Anisotropic chiral Rabi model: which of two sectors lies lower

A doublet (σz = ±1, σ₊ = σ₋† = |↑⟩⟨↓|) couples to untruncated oscillators a and b. In units of a's quantum,
H = a†a + b†b + 0.1σz + (aσ₊ + a†σ₋) + 0.8(b†σ₊ + bσ₋).
E₁ is the lowest energy among the states that H connects to |0,0,↑⟩ (no quanta in a, none in b), and E₂ the same for |1,0,↑⟩. Enclose E₂ − E₁.

Bounds are rounded outwards (lower ones down, upper ones up), and pivots are rounded down. Gaps come from the printed numbers.

First sector. bσ₋ annihilates |0,0,↑⟩, and a†σ₋ and b†σ₊ alternately generate |0,0,↑⟩, |1,0,↓⟩, |1,1,↑⟩, |2,1,↓⟩, |2,2,↑⟩, …. In this chain d(n) = ⟨n|H|n⟩ and β(n) = ⟨n−1|H|n⟩², counting sites from 0.
|j,j,↑⟩: d(2j) = j + j + 0.1 = 2j + 0.1, β(2j) = 0.64j.
|j+1,j,↓⟩: d(2j+1) = (j+1) + j − 0.1 = 2j + 0.9, β(2j+1) = j+1.
Thus d = 0.1, 0.9, 2.1, 2.9, 4.1, 4.9, 6.1, 6.9, … and β = 0, 1, 0.64, 2, 1.28, 3, 1.92, 4, ….

Second sector. bσ₋ annihilates |1,0,↑⟩, and a†σ₋ and b†σ₊ alternately generate |1,0,↑⟩, |2,0,↓⟩, |2,1,↑⟩, |3,1,↓⟩, |3,2,↑⟩, ….
|j+1,j,↑⟩: d(2j) = (j+1) + j + 0.1 = 2j + 1.1, β(2j) = 0.64j.
|j+2,j,↓⟩: d(2j+1) = (j+2) + j − 0.1 = 2j + 1.9, β(2j+1) = j+2.
Thus d = 1.1, 1.9, 3.1, 3.9, 5.1, 5.9, 7.1, 7.9, … and β = 0, 2, 0.64, 3, 1.28, 4, 1.92, 5, ….

In the first sector, ψ = (10, −8, 3, −1) has Σψ² = 174 and Σdψ² = 10 + 57.6 + 18.9 + 2.9 = 89.4, and the links subtract 2(80√1 + 24√0.64 + 3√2) ≥ 206.88, so ⟨H⟩ ≤ (89.4 − 206.88)/174 ≤ −0.675. For any weight q > 0, a link can lower the energy by at most qψ(n)² + (β/q)ψ(n−1)², by a completed square. So H ≥ diag R, with R(n) = d(n) − q(n) − β(n+1)/q(n+1) and q(0) = 0. In the second sector, q(2j) = j and q(2j+1) = j+2 give
R(2j) = 2j + 1.1 − j − 1 = j + 0.1,
R(2j+1) = 2j + 1.9 − (j+2) − 0.64 = j − 0.74.
Beyond site 3, R(n) ≥ R(5) = 1.26 ≥ x = −0.079, so there the pivots of H − x, eliminated inwards by p(n) = d(n) − x − β(n+1)/p(n+1), are at least q(n). From q(4) = 2, rounding down:
p(3): 3.979 − 1.28/2 → 3.339
p(2): 3.179 − 3/3.339 → 2.28
p(1): 1.979 − 0.64/2.28 → 1.698
p(0): 1.179 − 2/1.698 → 0.001
All are positive, so E₂ ≥ −0.079 > −0.675 ≥ E₁.

Conversely, for E₂, ψ = (50, −41, 14, −6) has Σψ² = 4413 and Σdψ² = 2750 + 3193.9 + 607.6 + 140.4 = 6691.9, and the links subtract 2(2050√2 + 574√0.64 + 84√3) ≥ 7007.6, so ⟨H⟩ ≤ (6691.9 − 7007.6)/4413 ≤ −0.071. For E₁, q(2j) = 1.25j and q(2j+1) = 1.25(j+1) give
R(2j) = 2j + 0.1 − 1.25j − 0.8 = 0.75j − 0.7,
R(2j+1) = 2j + 0.9 − 1.25(j+1) − 0.512 = 0.75j − 0.862.
Beyond site 3, R(n) ≥ R(5) = 0.638 ≥ x = −0.682, and from q(4) = 2.5:
p(3): 3.582 − 1.28/2.5 → 3.07
p(2): 2.782 − 2/3.07 → 2.13
p(1): 1.582 − 0.64/2.13 → 1.281
p(0): 0.782 − 1/1.281 → 0.001
Hence 0.596 ≤ E₂ − E₁ ≤ −0.071 + 0.682 = 0.611.

With more digits, and the two gaps' sum relative to the splitting of about 0.605:
last site kept | E₁ | E₂ | both gaps/splitting | decided | time
1 | [−0.77, −0.57] | [−0.24, 0.04] | 0.79 | yes | 6 ms
2 | [−0.690, −0.655] | [−0.084, −0.047] | 0.12 | yes | 8 ms
3 | [−0.6810, −0.6764] | [−0.0783, −0.0717] | 0.019 | yes | 7 ms
4 | [−0.67912, −0.67862] | [−0.07448, −0.07389] | 0.0018 | yes | 5 ms
5 | [−0.678965, −0.678929] | [−0.074303, −0.074252] | 1.4e-4 | yes | 5 ms
So 0.604626 ≤ E₂ − E₁ ≤ 0.604713 from the last row, against 1 without the coupling. The last row's upper states have ⟨a†a⟩ ≈ 0.424, ⟨b†b⟩ ≈ 0.0588 and ⟨σz⟩ ≈ 0.271, against ⟨a†a⟩ ≈ 1.45, ⟨b†b⟩ ≈ 0.0554 and ⟨σz⟩ ≈ 0.209 (uncertified).

With the couplings scaled by λ:
λ | E₂ − E₁
0.25 | [0.936, 0.937]
0.5 | [0.823, 0.824]
0.75 | [0.711, 0.712]
1 | [0.604, 0.605]
1.25 | [0.504, 0.505]
1.5 | [0.411, 0.412]
2 | [0.250, 0.251]